Adsorption–desorption dynamics of a lattice gas with excluded distances

Each site of an infinite chain is empty (0) or holds a particle (1). There may be no pair of particles at distance 3. A configuration's weight has a factor 1/3 for each particle and 2 for each pair of particles at distance 2. A particle leaves at rate 1, and an empty site fills at the rate new weight/old weight. Bound the generator's gap Δ in equilibrium.

All bounds are rounded outwards (lower ones down, upper ones up), and the certificate's g − Σa is rounded down. The percentage width comes from the printed bounds, as does the percentage after “at least”, which is rounded down.

Minus the generator is H = Σhᵢ, where hᵢ flips site i (the dot), and is a projector times the sum g of its two rates:
context | 0 → 1 | 1 → 0 | g
000·000 000·100 001·000 001·100 | 1/3 | 1 | 4/3
000·010 000·110 010·000 011·000 | 2/3 | 1 | 5/3
010·010 | 4/3 | 1 | 7/3
Elsewhere its value is forced.
The moves connect all fillings of 4 or more sites, so only constants are invariant.

Path coupling gives Δ ≥ κ if a one-site difference between two copies always heals faster, by κ, than it spreads. It spreads to a neighbour at the difference of that neighbour's two flip rates. The worst contexts, one for each net rate:
context | healing rate | spreading rates at offsets −3,−2,−1,1,2,3 | net
000000·000001 | 4/3 | 1/3, 1/3, 0, 0, 1/3, 0 | 1/3
000000·000000 | 4/3 | 1/3, 1/3, 0, 0, 1/3, 1/3 | 0
000000·000100 | 4/3 | 1/3, 1/3, 0, 0, 2/3, 1/3 | −1/3
000001·100010 | 4/3 | 2/3, 0, 0, 0, 0, 4/3 | −2/3
010001·100010 | 4/3 | 4/3, 0, 0, 0, 0, 4/3 | −4/3
So it fails.

On 2 free sites (in parentheses) between fixed ones, the nonzero blocks of H are
000(00,01,10,11)000: [[2,−1,−1,0], [−3,4,0,−1], [−3,0,4,−1], [0,−3,−3,6]]/3, eigenvalues 0, 4/3 (×2), 8/3
000(00,10)001 (and 3 more with this spectrum): [[1,−1], [−3,3]]/3, eigenvalues 0, 4/3
000(00,01)010 (and 9 more with this spectrum): [[2,−2], [−3,3]]/3, eigenvalues 0, 5/3
000(00,01,10,11)100 (and 1 more with this spectrum): [[3,−1,−2,0], [−3,5,0,−2], [−3,0,4,−1], [0,−3,−3,6]]/3, eigenvalues 0, 4/3, 5/3, 3
001(00,01)010 (and 3 more with this spectrum): [[4,−4], [−3,3]]/3, eigenvalues 0, 7/3

On 3 free sites, the slowest blocks of H are
000(000,001,010,011,100,101,110,111)000: [[3,−1,−1,0,−1,0,0,0], [−3,6,0,−1,0,−2,0,0], [−3,0,5,−1,0,0,−1,0], [0,−3,−3,8,0,0,0,−2], [−3,0,0,0,6,−2,−1,0], [0,−3,0,0,−3,7,0,−1], [0,0,−3,0,−3,0,8,−2], [0,0,0,−3,0,−3,−3,9]]/3, characteristic polynomial x(3x − 4)(3x − 5)(x − 3)(9x² − 39x + 34)(3x² − 21x + 34), eigenvalues 0, (13 − √33)/6, 4/3, 5/3, (21 − √33)/6, …
000(000,010,100,110)001 (and 1 more with this spectrum): [[2,−1,−1,0], [−3,4,0,−1], [−3,0,4,−1], [0,−3,−3,6]]/3, eigenvalues 0, 4/3 (×2), 8/3
000(000,001,100,101)010 (and 1 more with this spectrum): [[3,−2,−1,0], [−3,5,0,−2], [−3,0,7,−4], [0,−3,−3,6]]/3, eigenvalues 0, 4/3, 2, 11/3
000(000,100)011 (and 6 more with this spectrum): [[1,−1], [−3,3]]/3, eigenvalues 0, 4/3
000(000,001,010,011)100 (and 3 more with this spectrum): [[3,−1,−2,0], [−3,5,0,−2], [−3,0,4,−1], [0,−3,−3,6]]/3, eigenvalues 0, 4/3, 5/3, 3

A short certificate, checked exactly, is M = 0.4{h₁,h₂} + 0.3{h₂,h₃} + 0.3{h₃,h₄} + 0.5{h₁,h₃} + 0.5{h₂,h₄} + {h₁,h₄} + ΣᵢΣ_P aᵢ(P) g(P) Pᵢ ≥ 0, where h = Σg(P) P, with one projector P for each context:
context | g | a₁, a₂, a₃, a₄ | g − Σa
000·000 | 4/3 | 0.5, 0.1, 0.1, 0.45 | 0.183
000·010 | 5/3 | 0.5, 0.25, 0.05, 0.68 | 0.186
000·100, 001·000 | 4/3 | 0.6, 0, 0, 0.55 | 0.183
000·110 | 5/3 | 0.8, 0.1, −0.1, 0.68 | 0.186
001·100 | 4/3 | 0.6, −0.07, −0.07, 0.69 | 0.183
010·000 | 5/3 | 0.7, 0.05, 0.2, 0.53 | 0.186
010·010 | 7/3 | 0.73, 0.4, 0.35, 0.67 | 0.183
011·000 | 5/3 | 0.67, −0.1, 0.1, 0.81 | 0.186
The anticommutators have total weight 1 at each distance up to 3, as in H², and farther terms commute and have products ≥ 0. So the translates of M add up to at most H² − 0.183H, and Δ ≥ 0.183.

The transfer matrix on 000, 001, 010, 011, 100, 101, 110, 111 is [[3,1,0,0,0,0,0,0], [0,0,3,1,0,0,0,0], [0,0,0,0,3,2,0,0], [0,0,0,0,0,0,3,2], [3,0,0,0,0,0,0,0], [0,0,3,0,0,0,0,0], [0,0,0,0,3,0,0,0], [0,0,0,0,0,0,3,0]]/3. From 81x⁸ − 81x⁷ − 54x⁶ + 54x⁵ − 27x⁴ − 9x³ − 6x² + 6x + 4 = 0 its top eigenvalue is 1.305, with left vector (1, 0.2555, 0.3219, 0.06528, 0.3047, 0.1645, 0.07560, 0.03335) and right (1, 0.9140, 0.9657, 0.6804, 0.7665, 0.7402, 0.5875, 0.4503). Unrounded, these give P(0000) = 0.383, P(0001) = 0.117, P(0010) = 0.0944, P(0011) = 0.0222, P(0100) = 0.0944, P(0101) = 0.0608, P(0110) = 0.0147, P(0111) = 0.00750, P(1000) = 0.117, P(1010) = 0.0608, P(1100) = 0.0222, P(1110) = 0.00750, which add up to 1 before rounding.

Upper bounds. A test function Σₓe^(ikx)uₓ gives Δ ≤ f/S, its Dirichlet form over its variance, per site. Below, [w] is 1 where the string w occurs and 0 elsewhere. For u = [0] at k = π, f sums probability × rate × |change|² over one direction of each move that contributes: (1→0) 0.207 × 1 × 1. S is the Fourier sum of the covariances at all distances, and both come from unrounded values. The best few distinct bounds from each length of string, with k the best multiple of π/2 or π/3 for each u:
u | mean | covariance at distance 0, 1, … | k | S | f | Δ ≤
[0] | 0.793 | 0.164, −0.0132, 0.0254 | π | 0.429 | 0.207 | 0.483
[00] | 0.616 | 0.237, 0.120, 0.00350 | π/3 | 0.4514 | 0.5098 | 1.13
[01] | 0.177 | 0.146, −0.0314, 0.0293 | π | 0.4432 | 0.2513 | 0.568
[000] | 0.499 | 0.250, 0.133, 0.0441 | π | 0.12802 | 0.12556 | 0.981
[010] | 0.155 | 0.131, −0.0241, 0.0367 | π | 0.4156 | 0.2145 | 0.517
[0010] | 0.0944 | 0.0855, −0.00891, −0.00891, −0.00891 | π | 0.1168 | 0.1181 | 1.02
Optimizing u on 4, 5, 6, 7, 9 sites (4, 6, 9, 18, 50 parameters, 0.1 s) gives Δ ≤ 0.468, 0.468, 0.468, 0.461, 0.461 at k = π.

Lower bounds. Let εₘ be the least nonzero level of m consecutive terms with the worst fixed boundary. Terms more than 3 apart commute, so their products are ≥ 0, and ‖h‖ ≤ 7/3. Squaring the block and adding its translates, as Knabe did, then gives Δ ≥ (mεₘ − 3² × 7/3)/(m − 3), which no length below makes positive. More flexibly, a semidefinite program makes Σᵢⱼhᵢhⱼ/(m − |i − j|) − γΣhᵢ/m + Y⊗1 − 1⊗Y ≥ 0 on the block, where Y acts on the excited states of m − 1 terms, within each class of strings that they connect. Over all translates Y cancels and only distant products are missing, so H² ≥ γH and Δ ≥ γ.
m | largest matrix | εₘ ≥ | that boundary | unknowns in Y | γ | seconds
4 | 12 | 0.9367 | 000…000 | 109 | 0.286 | 0.2
5 | 18 | 0.8643 | 000…000 | 341 | 0.286 | 0.3
6 | 27 | 0.7790 | 000…000 | 974 | 0.286 | 0.6
7 | 45 | 0.7194 | 000…000 | 2660 | 0.445 | 6
8 | 75 | 0.6780 | 000…000 | 7198 | 0.447 | 74
9 | 125 | 0.6470 | 000…000 | – | not run | 0.1

What mattered at m = 6. Each version of that inequality is limited by a worst block state (uncertified), whose products at distance 0, 1, … add up to about the best γ, in units of its energy. With Y = 0 it has 22, ≈0, 28, 28, ≈0, 22% of its energy on successive terms, whereas Y forces equal shares.
version | % of its energy in the leading contexts | products by distance | γ
Y = 0 | 000·010: 29, 010·000: 29, 000·000: 26, 010·010: 7, the rest: 9 | 1.601, ≈0, −0.295, −1.137, ≈0, ≈0 | 0.169
no products beyond distance 3 | 000·000: 39, 000·010: 14, 010·000: 14, 000·100: 10, the rest: 23 | 1.478, ≈0, −0.302, −0.889 | 0.286
full | 000·000: 39, 000·010: 14, 010·000: 14, 000·100: 10, the rest: 23 | 1.478, ≈0, −0.302, −0.889, ≈0, ≈0 | 0.286

So 0.447 ≤ Δ ≤ 0.461, a width of 3.0% of the upper bound. The level ε₉ exceeds Δ by at least 40%.